Traces of powers of H for an Ising model with Dzyaloshinskii–Moriya terms on a triangle

Each site has a spin ½ with Pauli matrices X, Y, Z, and a string is a product of these. From symmetries and four moments of the spectrum, bound the lowest eigenvalue E₀ of
  H = −3Z₁Z₂ − 3Z₁Z₃ − 3Z₂Z₃ + X₁Z₂ − Z₁X₂ + X₁Z₃ − Z₁X₃ + X₂Z₃ − Z₂X₃

Bounds are rounded outwards (lower ones down, upper ones up). Percentages come from the rounded numbers as printed.

Let τ be the trace divided by 8, which picks out the constant term. Then τ(H) = 0 and τ(H²) = 9 + 9 + 9 + 1 + 1 + 1 + 1 + 1 + 1 = 33. The commuting pairs give
  2(−3Z₁Z₂)(−3Z₁Z₃) = 18Z₂Z₃
  2(−3Z₁Z₂)(−3Z₂Z₃) = 18Z₁Z₃
  2(−3Z₁Z₂)(−Z₁X₃) = 6Z₂X₃
  2(−3Z₁Z₂)(−Z₂X₃) = 6Z₁X₃
  2(−3Z₁Z₃)(−3Z₂Z₃) = 18Z₁Z₂
  2(−3Z₁Z₃)(−Z₁X₂) = 6X₂Z₃
  2(−3Z₁Z₃)(X₂Z₃) = −6Z₁X₂
  2(−3Z₂Z₃)(X₁Z₂) = −6X₁Z₃
  2(−3Z₂Z₃)(X₁Z₃) = −6X₁Z₂
  2(X₁Z₂)(−Z₁X₂) = −2Y₁Y₂
  2(X₁Z₂)(X₁Z₃) = 2Z₂Z₃
  2(X₁Z₂)(−Z₂X₃) = −2X₁X₃
  2(−Z₁X₂)(−Z₁X₃) = 2X₂X₃
  2(−Z₁X₂)(X₂Z₃) = −2Z₁Z₃
  2(X₁Z₃)(−Z₁X₃) = −2Y₁Y₃
  2(X₁Z₃)(X₂Z₃) = 2X₁X₂
  2(−Z₁X₃)(−Z₂X₃) = 2Z₁Z₂
  2(X₂Z₃)(−Z₂X₃) = −2Y₂Y₃
so H² = 33 + 20Z₂Z₃ + 16Z₁Z₃ + 6Z₂X₃ + 6Z₁X₃ + 20Z₁Z₂ + 6X₂Z₃ − 6Z₁X₂ − 6X₁Z₃ − 6X₁Z₂ − 2Y₁Y₂ − 2X₁X₃ + 2X₂X₃ − 2Y₁Y₃ + 2X₁X₂ − 2Y₂Y₃. Pairing equal strings, τ(H³) = −3·20 − 3·16 − 3·20 − 6 + 6 − 6 − 6 + 6 − 6 = −180 and τ(H⁴) = 33² + 20² + 16² + 6² + 6² + 20² + 6² + 6² + 6² + 6² + 2² + 2² + 2² + 2² + 2² + 2² = 2385.

By Samuelson's inequality, a value taken by a fraction w of a list is within √(variance·(1/w − 1)) of its mean. With w = 1/8, E₀ ≥ −√(33·7) = −√231 ≥ −15.1987. But every term has an even number of spins and the number of sites is odd, so by Kramers' theorem every level is at least double. Then w = 1/4 and E₀ ≥ −3√11 ≥ −9.9499.

The same inequality holds for the spectrum of (H − 7/2)². For (H − a)², the mean is τ(H²) + a² and the variance is τ(H⁴) − τ(H²)² − 4aτ(H³) + 4a²τ(H²). Here the mean is 33 + 49/4 = 181/4 and the variance is 2385 − 1089 + 2520 + 1617 = 5433. So (E₀ − 7/2)² ≤ 181/4 + √(5433·3) = 181/4 + 3√1811, and E₀ ≥ −9.6499.

The best mixed state proportional to (H − b)² has as its energy the lower root of τ(H²)x² − τ(H³)x − τ(H²)². From 33x² + 180x − 1089 = 0, E₀ ≤ −9.0863. To do better, take the state (unnormalized, with Z = 1 on ↑):
  6|↑↑↑⟩ + |↑↑↓⟩ − |↓↑↑⟩ on sites 1, 2 and 3, with ⟨X₁Z₂⟩ = ⟨X₁Z₃⟩ = −6/19, ⟨Z₁X₂⟩ = ⟨X₂Z₃⟩ = 0, ⟨Z₁Z₂⟩ = ⟨Z₂Z₃⟩ = 18/19, ⟨Z₁X₃⟩ = ⟨Z₂X₃⟩ = 6/19, ⟨Z₁Z₃⟩ = 17/19
This gives ⟨H⟩ = −3·(18/19) − 3·(17/19) − 3·(18/19) − 6/19 − 6/19 − 6/19 − 6/19 = −183/19 ≤ −9.6315.

Hence −9.6499 ≤ E₀ ≤ −9.6315, a gap of 0.19% of the trial energy's depth below the spectrum's mean (at 0). Numerically (uncertified) E₀ ≈ −9.6487, so the upper bound has 93% of the slack.